The form factor and inner probability of a muon around an exponentially smeared nucleus, for l = 0

One particle moves in the 3D continuum with H = −½∇² + V, where V = −1/r + (1/r + 5/2) exp(−5r). Its lowest state with angular momentum l = 0 is ψ, with energy E₀. Enclose the form factor F = ⟨sin(qr)/(qr)⟩ at q = 1 and the inner probability P that r < 1, using trial functions that are exp(−κr) times a polynomial of n terms. Bounds are rounded outwards. Widths are taken from the printed bounds; other table entries, intermediate steps and diagnostics use unrounded values.

The bound τ is rounded up, except where it multiplies another number. The table's energies E are rounded up too.

The exponential terms are positive, so V ≥ −1/r, and the second l = 0 level is at least that Coulomb problem's, β = −1/8.

Take the radial trial function φ = (1 + r)g, with g = exp(−6r/5). Averages over the density g²r² are [rᵏ exp(−μr)] = (864/125)(k + 2)!/(12/5 + μ)^(k + 3). Hφ = hg, with h = −4/(5r) + 17/25 − 18r/25 + (1/r + 7/2 + 5r/2) exp(−5r). The squared norm is 1 + 5/2 + 25/12 = 67/12, while [(1 + r)h] ≈ −24/25 − 3/25 − 1/20 − 3/2 + 864/6845 + 7776/50653 + 0.08298113 + 0.01868944 ≈ −2.24859 and [h²] ≈ 0.936931. So E ≈ −0.40273, which before rounding leaves the variance σ² ≈ 0.0056149. By Temple and Eckart, φ's angle to ψ has tan θ ≤ τ = σ/(β − E) = 0.074933/0.27773 ≈ 0.26981.

Expanding ⟨ψ|A|φ⟩ about either state shows that their means differ by at most τ(Δ + Δ_ψ), where Δ and Δ_ψ are the standard deviations of A in φ and ψ. For A = sin(r)/(r), φ has ⟨A⟩ ≈ 0.5535 and ⟨A²⟩ ≈ 0.40725, so Δ = 0.3176. The gap limits ψ's spread: Aψ's excited part has the energy ½⟨A′²⟩, so Δ_ψ² ≤ ⟨A′²⟩/(2(β − E)) ≤ 0.6709², as |A′| ≤ 1/2. So ⟨A⟩ ≤ 0.5535 + 0.2698×(0.3176 + 0.6709) < 0.8203, and likewise ⟨A⟩ ≥ 0.286.

In φ, P = 1 − (14551/1675) exp(−12/5) ≈ 0.2119 = sin²(0.4784). A projector's angle changes by at most θ ≤ 0.2636, so P lies in [0.045, 0.457].

Each row takes the round κ with the least τ, in a range set by a numerical estimate of ⟨r⟩, with round coefficients up to n = 2 and Ritz vectors beyond, all evaluated in exact rationals. The times leave out the search:
n | κ | ms | E | σ | τ | F in φ | in ψ | P in φ | in ψ
1 | 1/2 | 0.4 | −0.349537 | 0.165 | 0.737 | 0.2500 | [−0.58, 1.00] | 0.08030 | [0.000, 0.635]
2 | 6/5 | 1 | −0.402732 | 0.0749 | 0.270 | 0.5535 | [0.286, 0.821] | 0.2119 | [0.045, 0.457]
3 | no smaller τ found | – | – | – | – | – | – | – | –
4 | 4/3 | 4 | −0.404153 | 0.0127 | 0.0454 | 0.5243 | [0.478, 0.570] | 0.2023 | [0.167, 0.240]
6 | 6/5 | 5 | −0.404169 | 0.0116 | 0.0417 | 0.5241 | [0.482, 0.566] | 0.2021 | [0.169, 0.237]
8 | 5/3 | 10 | −0.404170 | 0.0106 | 0.0379 | 0.5241 | [0.485, 0.563] | 0.2021 | [0.172, 0.234]
12 | 7/4 | 17 | −0.404171 | 0.000491 | 0.00176 | 0.5241 | [0.5223, 0.5259] | 0.2021 | [0.2007, 0.2036]

The last intervals are 0.69% and 1.4% of their middles wide. Finite differences (uncertified) give F = 0.5241 and P = 0.2021, and the rest of the spectrum from −0.112, so β keeps 96% of the gap. The worked φ's true tan θ is 0.061, against 0.27. For F, the true Δ_ψ is 0.337, against the last row's bound of 0.670.